Checking a proposed bound for the cluster model in a field on a triangle

Each site has a spin ½ with Pauli matrices X, Y, Z, and a string is a product of these. A bound on the lowest eigenvalue E₀ is claimed by adding the numbered lines. Is the proof sound, and is the claim true?
  (a) H = −2X₁Z₂Z₃ − 2Z₁X₂Z₃ − 2Z₁Z₂X₃ − Y₁ − Y₂ − Y₃
    (1) −Y₁ − 2Z₁Z₂X₃ ≥ −2, as when one string is ±1 the rest have mean 0
    (2) −Y₂ − 2Z₁X₂Z₃ ≥ −2, as when one string is ±1 the rest have mean 0
    (3) −2X₁Z₂Z₃ − Y₃ ≥ −√5, as these anticommute
    Claim: E₀ ≥ −4 − √5
  (b) H = −2X₁Z₂Z₃ − 2Z₁X₂Z₃ − 2Z₁Z₂X₃ − 3X₁ − 3X₂ − 3X₃
    (1) −3X₁ − 2Z₁Z₂X₃ ≥ −√13, as these anticommute
    (2) −3X₂ − 2X₁Z₂Z₃ ≥ −√13, as these anticommute
    (3) −3X₃ − 2Z₁X₂Z₃ ≥ −√13, as these anticommute
    Claim: E₀ ≥ −3√13
  (c) H = −2X₁Z₂Z₃ − 2Z₁X₂Z₃ − 2Z₁Z₂X₃ − X₁ − X₂ − X₃
    (1) −X₁ − 2Z₁Z₂X₃ − 2Z₁X₂Z₃ ≥ −3, as these anticommute
    (2) −X₂ − 2X₁Z₂Z₃ ≥ −√5, as these anticommute
    (3) −X₃ ≥ −1
    Claim: E₀ ≥ −4 − √5
  (d) H = −2X₁Z₂Z₃ − 2Z₁X₂Z₃ − 2Z₁Z₂X₃ − 3Y₁ − 3Y₂ − 3Y₃
    (1) −3Y₁ − 3Y₂ − 2Z₁Z₂X₃ ≥ −√22, as these anticommute
    (2) −2Z₁X₂Z₃ ≥ −2
    (3) −2X₁Z₂Z₃ − 3Y₃ ≥ −√13, as these anticommute
    Claim: E₀ ≥ −2 − √13 − √22

Proved bounds are rounded outwards (lower ones down, upper ones up). Percentages come from the rounded numbers as printed.

(a) Line by line:
(1) (−Y₁ − 2Z₁Z₂X₃)² = 5, so the minimum is −√5, not −2. It is reached where no one string is ±1.
(2) (−Y₂ − 2Z₁X₂Z₃)² = 5, so the minimum is −√5, not −2. It is reached where no one string is ±1.
(3) (−2X₁Z₂Z₃ − Y₃)² = 5, so the minimum is −√5.
The left sides add up to H. With lines (1) and (2) corrected, the argument proves only E₀ ≥ −√5 − √5 − √5 = −3√5 ≥ −6.7083, against the claimed −4 − √5 ≈ −6.2361.

For an upper bound, take the state (unnormalized, with Z = 1 on ↑):
  7|↑↑↑⟩ + (6 + 3i)|↑↑↓⟩ + (6 + 3i)|↑↓↑⟩ − 7|↑↓↓⟩ + (6 + 3i)|↓↑↑⟩ − 7|↓↑↓⟩ − 7|↓↓↑⟩ + (−6 − 3i)|↓↓↓⟩ on sites 1, 2 and 3, with ⟨Y₁⟩ = ⟨Y₂⟩ = ⟨Y₃⟩ = 21/47, ⟨X₁Z₂Z₃⟩ = ⟨Z₁X₂Z₃⟩ = ⟨Z₁Z₂X₃⟩ = 42/47
This gives ⟨H⟩ = −2·(42/47) − 2·(42/47) − 2·(42/47) − 21/47 − 21/47 − 21/47 = −315/47 ≤ −6.7021. That is below the claimed bound, so the claim is false.

Hence −6.7083 ≤ E₀ ≤ −6.7021, a gap of 0.093% of the trial energy's depth below the spectrum's mean (at 0). Numerically (uncertified) E₀ ≈ −6.70820, so the upper bound has all of the slack, but for rounding.

(b) Line by line:
(1) (−3X₁ − 2Z₁Z₂X₃)² = 13, so the minimum is −√13.
(2) (−3X₂ − 2X₁Z₂Z₃)² = 13, so the minimum is −√13.
(3) (−3X₃ − 2Z₁X₂Z₃)² = 13, so the minimum is −√13.
The left sides add up to H. So the proof is sound, and E₀ ≥ −3√13 ≥ −10.8167.

For an upper bound, take the state:
  3|↑↑↑⟩ + 2|↑↑↓⟩ + 2|↑↓↑⟩ + 2|↑↓↓⟩ + 2|↓↑↑⟩ + 2|↓↑↓⟩ + 2|↓↓↑⟩ + 3|↓↓↓⟩ on sites 1, 2 and 3, with ⟨X₁⟩ = ⟨X₂⟩ = ⟨X₃⟩ = 20/21, ⟨X₁Z₂Z₃⟩ = ⟨Z₁X₂Z₃⟩ = ⟨Z₁Z₂X₃⟩ = 4/21
This gives ⟨H⟩ = −2·(4/21) − 2·(4/21) − 2·(4/21) − 3·(20/21) − 3·(20/21) − 3·(20/21) = −68/7 ≤ −9.7142.

Hence −10.8167 ≤ E₀ ≤ −9.7142, a gap of 11% of the trial energy's depth below the spectrum's mean (at 0). Numerically E₀ ≈ −9.7178, so the lower bound has over 99% of the slack.

(c) Line by line:
(1) Z₁Z₂X₃ and Z₁X₂Z₃ commute, and leave the cross term 2(−2Z₁Z₂X₃)(−2Z₁X₂Z₃) = 8Y₂Y₃. The square is 9 + 8Y₂Y₃, so the minimum is −√17, not −3.
(2) (−X₂ − 2X₁Z₂Z₃)² = 5, so the minimum is −√5.
(3) (−X₃)² = 1, so the minimum is −1.
The left sides add up to H. With line (1) corrected, the argument proves only E₀ ≥ −√17 − √5 − 1 = −1 − √5 − √17 ≥ −7.3592, against the claimed −4 − √5 ≈ −6.2361.

For an upper bound, take the state:
  3|↑↑↑⟩ + 2|↑↑↓⟩ + 2|↑↓↑⟩ − 2|↑↓↓⟩ + 2|↓↑↑⟩ − 2|↓↑↓⟩ − 2|↓↓↑⟩ − 3|↓↓↓⟩ on sites 1, 2 and 3, with ⟨X₁⟩ = ⟨X₂⟩ = ⟨X₃⟩ = 4/21, ⟨X₁Z₂Z₃⟩ = ⟨Z₁X₂Z₃⟩ = ⟨Z₁Z₂X₃⟩ = 20/21
This gives ⟨H⟩ = −2·(20/21) − 2·(20/21) − 2·(20/21) − 4/21 − 4/21 − 4/21 = −44/7 ≤ −6.2857. That is below the claimed bound, so the claim is false.

Hence −7.3592 ≤ E₀ ≤ −6.2857, a gap of 17% of the trial energy's depth below the spectrum's mean (at 0). Numerically E₀ ≈ −6.2915, so the lower bound has over 99% of the slack.

(d) Line by line:
(1) Y₁ and Y₂ commute, and leave the cross term 2(−3Y₁)(−3Y₂) = 18Y₁Y₂. The square is 22 + 18Y₁Y₂, so the minimum is −2√10, not −√22.
(2) (−2Z₁X₂Z₃)² = 4, so the minimum is −2.
(3) (−2X₁Z₂Z₃ − 3Y₃)² = 13, so the minimum is −√13.
The left sides add up to H. With line (1) corrected, the argument proves only E₀ ≥ −2√10 − 2 − √13 = −2 − 2√10 − √13 ≥ −11.9302, against the claimed −2 − √13 − √22 ≈ −10.2960.

For an upper bound, take the state:
  5|↑↑↑⟩ + (3 + 4i)|↑↑↓⟩ + (3 + 4i)|↑↓↑⟩ − 5|↑↓↓⟩ + (3 + 4i)|↓↑↑⟩ − 5|↓↑↓⟩ − 5|↓↓↑⟩ + (−3 − 4i)|↓↓↓⟩ on sites 1, 2 and 3, with ⟨Y₁⟩ = ⟨Y₂⟩ = ⟨Y₃⟩ = 4/5, ⟨X₁Z₂Z₃⟩ = ⟨Z₁X₂Z₃⟩ = ⟨Z₁Z₂X₃⟩ = 3/5
This gives ⟨H⟩ = −2·(3/5) − 2·(3/5) − 2·(3/5) − 3·(4/5) − 3·(4/5) − 3·(4/5) = −54/5 = −10.8. That is below the claimed bound, so the claim is false.

Hence −11.9302 ≤ E₀ ≤ −10.8, a gap of 10% of the trial energy's depth below the spectrum's mean (at 0). Numerically E₀ ≈ −10.8167, so the lower bound has 99% of the slack.